Effective mass along ∇x from the ground state's density, in an orthorhombic lattice with space group Pnc2

In the infinite continuum, H = −∇² + (∇²√ρ)/√ρ has ground state √ρ, where

ρ = 1 + 0.15 C₁ + 0.25 C₂ − 0.25 C₃ − 0.35 C₄
C₁ = cos x
C₂ = sin x sin y
C₃ = cos y cos z
C₄ = cos x cos y sin z

The coordinates are the phases of the reciprocal basis vectors, in which ∇² = ∂x² + 0.75∂y² + 1.25∂z². For small k along ∇x the lowest band is φ|k|². Bound φ = m/m*, which is also a mean-field condensate's superfluid fraction at this density.

Bounds are rounded outwards (lower ones down, upper ones up). Percentages come from the printed numbers.

For periodic u, the state √ρ exp(iκ(x + u)) has energy κ²J, where J = ⟨ρ|∇(x + u)|²⟩ is a mean over the cell. The best u is exact to order κ², so φ = min J. Subdividing the cell proves 0.41 ≤ ρ ≤ 1.59, so φ ≥ 0.41. By Cauchy–Schwarz, any conserved current also gives a lower bound. A uniform one gives φ ≥ 1/⟨1/ρ⟩ ≥ 0.93, and straight streamlines (Leggett) the mean of each line's harmonic mean, φ ≥ 0.95. At fixed x, ρ averages to 1 + 0.15 cos x, so the best u(x) gives the harmonic mean of that, φ ≤ 0.989.

Any u has a residual r = ∇·ρ∇(x + u), and correcting it would lower J by exactly ⟨r (−∇·ρ∇)⁻¹ r⟩. Replacing ρ there by its extremes puts the minimum between J − R/0.41 and J − R/1.59, where R = ⟨r (−∇²)⁻¹ r⟩. These 16 waves are needed, with −∇²f = tf:

wave | t | mean square
f₁ = sin x | 1 | 1/2
f₂ = cos x sin y | 1.75 | 1/4
f₃ = sin x cos y sin z | 3 | 1/8
f₄ = sin y | 0.75 | 1/2
f₅ = sin x cos y cos z | 3 | 1/8
f₆ = sin 2x | 4 | 1/2
f₇ = sin 2y sin z | 4.25 | 1/4
f₈ = cos 2x sin y | 4.75 | 1/4
f₉ = cos x sin 2y cos z | 5.25 | 1/8
f₁₀ = sin 2x cos y sin z | 6 | 1/8
f₁₁ = sin x sin 2z | 6 | 1/4
f₁₂ = sin 2x cos 2y | 7 | 1/4
f₁₃ = cos 2x sin 2y sin z | 8.25 | 1/8
f₁₄ = sin 2x cos 2z | 9 | 1/4
f₁₅ = sin x cos 2y sin 2z | 9 | 1/8
f₁₆ = sin 2x cos 2y cos 2z | 12 | 1/8

∇x·∇C₁ = −f₁, ∇x·∇C₂ = f₂, ∇x·∇C₃ = 0 and ∇x·∇C₄ = −f₃. So u = 0 has r = −0.15 f₁ + 0.25 f₂ + 0.35 f₃ and R = 0.15²×(1/2)/1 + 0.25²×(1/4)/1.75 + 0.35²×(1/8)/3 ≈ 0.025283, giving 0.938 ≤ φ ≤ 0.985, which gains nothing from below. Next vary u in f₁, f₂ and f₃.

−∇·(C₁∇f₁) = f₆
−∇·(C₂∇f₁) = −f₈
−∇·(C₃∇f₁) = f₅
−∇·(C₄∇f₁) = f₁₀
−∇·(C₁∇f₂) = (3/8) f₄ + (11/8) f₈
−∇·(C₂∇f₂) = (1/2) f₆ − (7/8) f₁₂
−∇·(C₃∇f₂) = (5/4) f₉
−∇·(C₄∇f₂) = (3/8) f₇ + (7/8) f₁₃
−∇·(C₁∇f₃) = 2 f₁₀
−∇·(C₂∇f₃) = (11/16) f₇ − (19/16) f₁₃
−∇·(C₃∇f₃) = (7/8) f₁₁ + (5/4) f₁₅
−∇·(C₄∇f₃) = (1/4) f₆ + (7/16) f₁₂ − (9/16) f₁₄ − (3/4) f₁₆

With coefficients c₁, c₂ and c₃, J = 1 + 0.15 c₁ − 0.125 c₂ − 0.0875 c₃ + 0.5 c₁² + 0.4375 c₂² + 0.375 c₃². Near its minimum, u = −0.15 f₁ + 0.14 f₂ + 0.12 f₃ has J ≈ 0.974725 and
r = 0.005 f₂ − 0.01 f₃ − 0.007875 f₄ − 0.0375 f₅ + 0.0155 f₆ − 0.00225 f₇ − 0.066375 f₈ + 0.04375 f₉ − 0.0885 f₁₀ + 0.02625 f₁₁ + 0.049 f₁₂ + 0.0785 f₁₃ − 0.023625 f₁₄ + 0.0375 f₁₅ − 0.0315 f₁₆.
Then R ≈ 0.000832 (its largest parts being 28% from f₈, 20% from f₁₀ and 11% from f₁₃), so 0.9726 ≤ φ ≤ 0.9743. The best u has the symmetry of ∇x·∇ρ, and all such waves up to a cutoff give:

symmetrized waves in u | J ≤ | φ ≥ | φ ≤ | width/(1 − φ) | time
5 with t ≤ 3 | 0.9747 | 0.9728 | 0.9742 | 5.3% | 1 ms
12 with t ≤ 5.25 | 0.97430 | 0.97324 | 0.97403 | 3.0% | 0.8 ms
32 with t ≤ 9 | 0.973863 | 0.973763 | 0.973837 | 0.28% | 1 ms
71 with t ≤ 16 | 0.9738219 | 0.9738090 | 0.9738186 | 0.037% | 2 ms
159 with t ≤ 27.75 | 0.97381608 | 0.97381540 | 0.97381591 | 0.0019% | 3 ms

So 1.02688813 ≤ m*/m ≤ 1.02688867. Second order in ρ − 1 gives 1 − 0.025283, which is provably too high, by about 3.4% of 1 − φ. Along ∇y, φ lies in [0.9830, 0.9831], so that direction is lighter. Along ∇z, φ lies in [0.9832, 0.9833], so that direction is lighter.

Changing the modulation gives:

ρ | second order | certified φ
1 + 0.075 C₁ + 0.125 C₂ − 0.125 C₃ − 0.175 C₄ | 0.9937 | [0.9936, 0.9937]
1 + 0.25 C₂ − 0.25 C₃ − 0.35 C₄ | 0.9860 | [0.9856, 0.9857]
1 + 0.15 C₁ − 0.25 C₃ − 0.35 C₄ | 0.9836 | [0.9831, 0.9832]
1 + 0.15 C₁ + 0.25 C₂ − 0.35 C₄ | 0.9747 | [0.9739, 0.9740]
1 + 0.15 C₁ + 0.25 C₂ − 0.25 C₃ | 0.9798 | [0.9793, 0.9794]